Cutting a nine-site piece of the triangular lattice into fragments: lower bounds in the Hubbard model

The sites, with one orbital each, lie on a triangular grid:

 1   2
   3   4   5   6
         7   8
           9

The 14 nearest-neighbour bonds are 1–2–3–4–5–6, 7–8–9, 1–3, 2–4, 4–7, 5–7, 5–8, 6–8 and 7–9. The Hamiltonian is H = −t Σ hᵢⱼ + Σ εᵢnᵢ + U Σ nᵢ↑nᵢ↓, where hᵢⱼ = Σσ (c†ᵢσ cⱼσ + h.c.) hops along a bond. Here t = 1 and U = 3, so energies are in units of t. The site energy εᵢ is −1 on sites 2 and 3, and 0 elsewhere.

We bound E₀, the lowest energy of this finite lattice model with eight electrons, using interacting pieces of at most five sites.

Bounds are rounded outwards (lower ones down, upper ones up), unless marked “about”. Gaps and percentages come from the printed numbers.

From above, the best determinant found, which breaks spin symmetry with |n↑ − n↓| up to 0.69, gives −9.944 and a Lanczos vector of spin 0 over 15,876 determinants gives E₀ ≤ −10.655, with a hopping energy of −12.3. For a lower bound, put xᵢ = nᵢ − 1 and qᵢ = xᵢ²/2. Since Σxᵢ = −1, the on-site terms equal 3Σqᵢ − x₂ − x₃ − 3.5, and any multiple μ(Σxᵢ + 1) can be subtracted. If H is cut into pieces, E₀ is at least the sum of their lowest eigenvalues, each taken over all electron numbers N and spins S (Anderson's bound).

Start with the triangles. Each term is shared equally among those of the six pieces that contain it. Here μ = 0.6, which leaves a constant of −4.1. Like pieces share a row.

piece | how many | N, S | energy ≥
−(h₁₂ + h₁₃) − 0.5h₂₃ + 3q₁ + 1.5(q₂ + q₃) − 0.6x₁ − 0.8(x₂ + x₃) | 1 | 3, 1/2 | −1.804
−0.5h₂₃ − (h₂₄ + h₃₄) + 1.5(q₂ + q₃ + q₄) − 0.8(x₂ + x₃) − 0.3x₄ | 1 | 3, 1/2 | −2.136
−(h₄₅ + h₄₇) − 0.5h₅₇ + 1.5q₄ + q₅ + q₇ − 0.3x₄ − 0.2(x₅ + x₇) | 1 | 2, 0 | −2.240
−(h₅₆ + h₆₈) − 0.5h₅₈ + q₅ + q₈ + 3q₆ − 0.2(x₅ + x₈) − 0.6x₆ | 2 | 2, 0 | −1.907
−0.5(h₅₇ + h₅₈ + h₇₈) + q₅ + q₇ + q₈ − 0.2(x₅ + x₇ + x₈) | 1 | 2, 0 | −1.033

So E₀ ≥ −4.1 − 1.804 − 2.136 − 2.240 − 2×1.907 − 1.033 = −15.127. The pieces' ground states disagree: ⟨h₅₈⟩ is 1.06 in {5, 6, 8} but 1.30 in {5, 7, 8} (the symmetry-averaged trial state has 0.65), and ⟨q₅⟩ is 0.237 in {5, 7, 8} but 0.276 in {5, 6, 8} (the trial state has 0.182). Moving a little of a term to the piece where it contributes the higher energy raises the sum.

The next table tunes the shares, then adds a free-electron piece that spans the whole graph (its minimum is −Σ|one-electron levels|), and then lets overlapping pieces trade terms Sᵢ·Sⱼ, xᵢxⱼ and longer hops that cancel in the sum. Each entry has its own tuned μ. A piece that lies inside a larger one is dropped.

pieces | how many | sites in each | equal | tuned | free piece | trades | gap/hopping energy | seconds
bonds | 14 | 2 | −23.05 | −23.01 | −13.96 | −13.96 | 27% | 0.8
stars (a site and its neighbours) | 5 | 4–5 | −12.50 | −11.32 | −11.32 | −11.21 | 4.5% | 2.1
connected triples | 21 | 3 | −17.40 | −14.57 | −12.78 | −12.50 | 15% | 2.8
triangles | 6 | 3 | −15.10 | −14.60 | −12.78 | −12.77 | 17% | 0.8
connected sets of four | 29 | 4 | −16.68 | −12.09 | −11.90 | −11.57 | 7.4% | 5.1
fused triangles (joined in pairs where they share a bond) | 4 | 4 | −12.91 | −12.14 | −11.91 | −11.70 | 8.5% | 0.7

For the stars, the three steps remove 64%, 0% and 6% of the equal shares' gap. Without the free piece, the tuned bonds do worse than simply dropping U, which gives about −15.04.

Here is a whole certificate on the stars, with the shares from the column “tuned” rounded. Here μ = −0.47, which leaves a constant of −3.03. Copies are images under the symmetries of H. A piece's slack is its mean in the symmetry-averaged trial state less its bound.

piece | copies | N, S | energy ≥ | slack
−(h₁₂ + h₁₃) − 0.96h₂₃ − 0.71(h₂₄ + h₃₄) + 3q₁ + 2.89(q₂ + q₃) − 0.46q₄ + 0.47x₁ − 0.48(x₂ + x₃) − 0.07x₄ | 1 | 4, 0 | −2.506 | 0.136
−0.04h₂₃ − 0.29(h₂₄ + h₃₄) − 0.27(h₄₅ + h₄₇) + 0.02h₅₇ + 0.11(q₂ + q₃) + 2.08q₄ + 0.01(q₅ + q₇) − 0.05(x₂ + x₃) + 0.32x₄ + 0.02(x₅ + x₇) | 1 | 5, 3/2 | −0.719 | 0.232
−0.46h₄₅ − 0.27h₄₇ − 0.56h₅₆ − 0.25h₅₇ − 0.3h₅₈ − 0.35h₆₈ − 0.38h₇₈ + 0.69q₄ + 1.99q₅ + 1.39q₆ + 0.37q₇ + 0.49q₈ + 0.11x₄ + 0.33x₅ + 0.21x₆ + 0.05x₇ + 0.08x₈ | 2 | 4, 0 | −1.548 | 0.124
−0.44(h₅₆ + h₇₉) − 0.52h₅₇ − 0.32(h₅₈ + h₇₈) − 0.65(h₆₈ + h₈₉) + 0.63(q₅ + q₇) + 1.61(q₆ + q₉) + 2.02q₈ + 0.07(x₅ + x₇) + 0.26(x₆ + x₉) + 0.31x₈ | 1 | 5, 1/2 | −2.003 | 0.083

So E₀ ≥ −3.03 − 2.506 − 0.719 − 2×1.548 − 2.003 = −11.354. The slacks of all copies add up to 0.699, which is this certificate's gap, and 35% of that lies in the piece on {4, 5, 6, 7, 8} and its image. The best entry in the table of all the cuts gives −11.21 ≤ E₀ ≤ −10.655.